The scattering length of the finite-range potential √r (1 − r²)² in the s wave, bounded by its Born series

In the continuum in three dimensions, H = −∇² + g v(r) (ħ = 1, mass ½), with v(r) = √r (1 − r²)² for r < 1 and v = 0 beyond. At zero energy and ℓ = 0 the radial function R approaches 1 − a/r. How tightly do N Born terms confine a at g = 15 and g = −10.5, and what changes with ℓ = 1?

Bounds are rounded outwards (lower ones down, upper ones up), as is the limit on the eigenvalues x, but coefficients in formulas go to the nearest. Percentages, except shares of μ, come from the printed numbers.

Expand R = Σ(−g)ⁿfₙ from the free solution f₀ = 1. Later orders are bounded and solve −fₙ₊₁″ − 2fₙ₊₁′/r = v fₙ with fₙ₊₁′(1) = −fₙ₊₁(1). Then a = m₀g − m₁g² + m₂g³ − …, with mₙ = fₙ₊₁(1).

v f₀ = √r − 2r^(5/2) + r^(9/2)
f₁ = 64/585 − 4r^(5/2)/35 + 8r^(9/2)/99 − 4r^(13/2)/195
m₀ = 64/1155 ≈ 0.05541126
m₁ = 82/17325, m₂ ≈ 0.0004129775, m₃ ≈ 0.00003610890, m₄ ≈ 3.157926×10⁻⁶, m₅ ≈ 2.761857×10⁻⁷

These are moments of a positive measure μ on the eigenvalues x of the Birman–Schwinger kernel K = √v (−∇²)⁻¹ √v, and a = ∫ g dμ/(1 + gx). Here Tr K = 64/585 ≈ 0.10940 and Tr K² = 80896/10405395 ≈ 0.0077744, which exceeds each x², so 0 < x < 1/11.3. For g > −11.3, Jensen's inequality for dμ shows that (64g/1155)/(1 + 41g/480) is below a for repulsion and above it for attraction. For x dμ it gives a ≤ 64g/1155 − (82g²/17325)/(1 + 0.0872541g). For (1 − 11.3x)dμ, whose mean is (m₁ − 11.3m₂)/(m₀ − 11.3m₁) ≈ 0.0344418, it gives a ≥ 0.00315623g/(1 + 0.0344418g) + 0.0522550g/(1 + 10g/113). With m₀m₂ − m₁² ≈ 4.8189×10⁻⁷, m₀m₃ − m₁m₂ ≈ 4.6199×10⁻⁸ and m₁m₃ − m₂² ≈ 3.5461×10⁻¹⁰, the two-point Gauss rule sharpens the first formula to (64g/1155 + 0.000579193g²)/(1 + 0.0958693g + 0.000735882g²). Decimals are shown rounded, while these formulas, the Born sums and the bounds use unrounded ones. The tables use such rules for N moments, fixing nodes at the ends of the range as needed (Radau, Lobatto), and gaps are relative to a as found by direct integration.

At g = 15 the series diverges, its radius being below m₀/m₁ ≈ 11.71:
N | Born sum | lower | upper | gap
1 | 0.8312 | 0.357 | 0.832 | 129%
2 | −0.2338 | 0.3643 | 0.3737 | 2.5%
3 | 1.160 | 0.3679 | 0.36993 | 0.55%
4 | −0.6680 | 0.3692896 | 0.36959 | 0.081%
5 | 1.730 | 0.3692942 | 0.36930004 | 0.0016%
Direct integration (uncertified) gives 0.36929961, so the upper bound has 97% of the slack at N = 4.

At g = −10.5 the sector has no bound state, since 10.5 < 11.3:
N | Born sum | lower | upper | gap
1 | −0.5818 | −8.22 | −0.58 | 110%
2 | −1.104 | −7.96 | −5.64 | 33%
3 | −1.582 | −7.81 | −6.80 | 15%
4 | −2.021 | −7.52 | −6.9521 | 8.2%
5 | −2.424 | −6.982 | −6.954392 | 0.40%
6 | −2.794 | −6.95535 | −6.95446213 | 0.013%
Direct integration (uncertified) gives −6.95446275, so the four-term sum misses by 71% and the Gauss rule by 0.034%.

With ℓ = 1, R approaches r − a/r², R/r = Σ(−g)ⁿfₙ, f₀ = 1 and −fₙ₊₁″ − 4fₙ₊₁′/r = v fₙ with fₙ₊₁′(1) = −3fₙ₊₁(1):
v f₀ = √r − 2r^(5/2) + r^(9/2)
f₁ = 64/1755 − 4r^(5/2)/55 + 8r^(9/2)/135 − 4r^(13/2)/247
m₀ = 64/9405 ≈ 0.006804891
v f₁ = 64√r/1755 − 128r^(5/2)/1755 − 4r³/55 + 64r^(9/2)/1755 + 304r⁵/1485 − 76088r⁷/366795 + 3056r⁹/33345 − 4r¹¹/247
f₂ = 372224/409643325 − 256r^(5/2)/96525 + 512r^(9/2)/236925 + r⁵/550 − 256r^(13/2)/433485 − 152r⁷/51975 + 19022r⁹/9903465 − 1528r¹¹/2567565 + r¹³/12844
m₁ = 1471/11850300 ≈ 0.0001241319
m₂ ≈ 2.528383×10⁻⁶, m₃ ≈ 5.271853×10⁻⁸
Now Tr K = 64/1755 ≈ 0.036467 and Tr K² = 1024/2100735 ≈ 0.00048745, so 0 < x < 1/45. For g > −45, 0.00197325g/(1 + 0.00849468g) + 0.00483164g/(1 + g/45) ≤ a ≤ 64g/9405 − (1471g²/11850300)/(1 + 0.0203685g). At g = 15 that is 0.080609 ≤ a ≤ 0.080680, around the integrated 0.08064657, a gap of 0.088% instead of 0.55%. The Gauss rule (64g/9405 + 0.0000458948g²)/(1 + 0.0249859g + 0.0000842291g²) gives a ≥ 0.08064605. Numerically, the largest x is 1/47.58 instead of 1/11.43, and its share of μ 83% instead of 97%.